Sums of squares for a spin-½ chain with XXZ, ZXX, XYY, YYX and Z terms

Each site n ∈ ℤ has a spin ½, with Pauli matrices Xₙ, Yₙ, Zₙ, and

H = Σₙ [−XₙXₙ₊₁Zₙ₊₂ − ZₙXₙ₊₁Xₙ₊₂ − XₙYₙ₊₁Yₙ₊₂ − YₙYₙ₊₁Xₙ₊₂ − Zₙ].

Bound the ground-state energy per site, e, by writing H as a constant plus squares.

Bounds are rounded outwards (lower ones down, upper ones up), but values after ≈ are rounded to the nearest. Gaps come from the printed numbers.

Term by term, e ≥ −5. Anticommuting terms do better, with a term shared among its translates where that helps: (−0.5X₁X₂Z₃ − Y₁Y₂X₃ − 0.5X₂X₃Z₄ − Z₂)² = 2.5, (−(1/3)Z₁X₂X₃ − (1/3)Z₂X₃X₄ − (1/3)Z₃X₄X₅)² = 1/3 and (−(1/3)X₁Y₂Y₃ − (1/3)X₂Y₃Y₄ − (1/3)X₃Y₄Y₅)² = 1/3, so e ≥ −√2.5 − √(1/3) − √(1/3) ≥ −2.736.

A square A†A has a nonnegative mean, and a Pauli string's lies in [−1, 1]. Write ≃ for equality once summed over translates.
A = 5 − 2Z₂ − 2X₁Y₂Y₃ − 4Z₁X₂X₃ − 2X₂Y₃Y₄ has A†A = 53 − 20Z₂ − 20X₁Y₂Y₃ − 40Z₁X₂X₃ − 20X₂Y₃Y₄ ≃ 53 − 20Z₁ − 40X₁Y₂Y₃ − 40Z₁X₂X₃.
B = 7 − 3Z₂ − 4Y₁Y₂X₃ − 4X₂X₃Z₄ − 4Y₂Y₃X₄ has B†B = 106 − 42Z₂ − 56Y₁Y₂X₃ − 56X₂X₃Z₄ − 56Y₂Y₃X₄ ≃ 106 − 42Z₁ − 56X₁X₂Z₃ − 112Y₁Y₂X₃.
C = 7 − 3Z₂ − 4X₁X₂Z₃ − 4Y₁Y₂X₃ − 4X₂X₃Z₄ has C†C = 106 − 42Z₂ − 56X₁X₂Z₃ − 56Y₁Y₂X₃ − 56X₂X₃Z₄ ≃ 106 − 42Z₁ − 112X₁X₂Z₃ − 56Y₁Y₂X₃.
The summand of H is then ≃ (1/40) A†A + (1/168) B†B + (1/168) C†C − 2173/840, so e ≥ −2173/840 ≈ −2.5869.

A better choice:
D = 7 − 3Z₂ − 4X₁Y₂Y₃ − 4Z₁X₂X₃ − 4X₂Y₃Y₄ has D†D = 106 − 42Z₂ − 56X₁Y₂Y₃ − 56Z₁X₂X₃ − 56X₂Y₃Y₄ ≃ 106 − 42Z₁ − 112X₁Y₂Y₃ − 56Z₁X₂X₃.
E = 7 − 3Z₃ − 4Z₁X₂X₃ − 4X₂Y₃Y₄ − 4Z₂X₃X₄ has E†E = 106 − 42Z₃ − 56Z₁X₂X₃ − 56X₂Y₃Y₄ − 56Z₂X₃X₄ ≃ 106 − 42Z₁ − 56X₁Y₂Y₃ − 112Z₁X₂X₃.
F = 7 − 3Z₂ − 4Y₁Y₂X₃ − 4X₂X₃Z₄ − 4Y₂Y₃X₄ has F†F = 106 − 42Z₂ − 56Y₁Y₂X₃ − 56X₂X₃Z₄ − 56Y₂Y₃X₄ ≃ 106 − 42Z₁ − 56X₁X₂Z₃ − 112Y₁Y₂X₃.
G = 7 − 3Z₂ − 4X₁X₂Z₃ − 4Y₁Y₂X₃ − 4X₂X₃Z₄ has G†G = 106 − 42Z₂ − 56X₁X₂Z₃ − 56Y₁Y₂X₃ − 56X₂X₃Z₄ ≃ 106 − 42Z₁ − 112X₁X₂Z₃ − 56Y₁Y₂X₃.
The summand of H is then ≃ (1/168) D†D + (1/168) E†E + (1/168) F†F + (1/168) G†G − 53/21, so e ≥ −53/21 ≈ −2.5238.

Matrix-product states of bond dimension χ give e ≤ −2.024 (χ = 2), −2.061 (χ = 4) and −2.064 (χ = 8 to 32). From its unrounded means, the best has ⟨D†D⟩ = 21.2, ⟨E†E⟩ = 17.4, ⟨F†F⟩ = 21.2 and ⟨G†G⟩ = 17.4. With their weights these contribute 0.126 + 0.104 + 0.126 + 0.104 = 0.460, which up to rounding is its excess over −53/21. The best product state found has −1.414, which puts the correlation energy at about 0.650. Gaps to −2.064 below are fractions of that.

A semidefinite program finds the best squares built from all strings, of limited length, in a window of sites, with leftover terms of H bounded by their size:

most factors | most sites spanned | window | strings | e ≥ | gap | time
1 | 1 | 4 | 13 | −5 | 452% | 0.01 s
1 | 1 | 12 | 37 | −5 | 452% | 0.02 s
2 | 2 | 4 | 40 | −2.541 | 73% | 0.03 s
2 | 2 | 10 | 112 | −2.426 | 56% | 0.3 s
2 | 3 | 6 | 100 | −2.159 | 15% | 0.2 s
3 | 3 | 4 | 112 | −2.242 | 27% | 0.2 s
3 | 3 | 6 | 208 | −2.103 | 6.0% | 3 s
2 | 3 | 10 | 184 | −2.130 | 10% | 3 s

So −2.103 ≤ e ≤ −2.064. The lower bound comes from the row (3, 3, 6), by a separate certificate that is not printed. The row (2, 3, 6) falls from −2.159 to −2.196 when the squares may not use Xₙ anywhere, −2.190 without Yₙ, −2.187 without YₙXₙ₊₁, −2.187 without XₙYₙ₊₁, −2.179 without XₙZₙ₊₁, −2.178 without YₙZₙ₊₁, −2.178 without ZₙYₙ₊₁ and −2.168 without XₙXₙ₊₁. Other strings, which it uses no more than these, were not tested.

uncertified mean | best row's optimum | trial state
XₙXₙ₊₁Zₙ₊₂ | 0.471 | 0.456
ZₙXₙ₊₁Xₙ₊₂ | 0.471 | 0.456
XₙYₙ₊₁Yₙ₊₂ | 0.404 | 0.389
YₙYₙ₊₁Xₙ₊₂ | 0.404 | 0.389
Zₙ | 0.352 | 0.373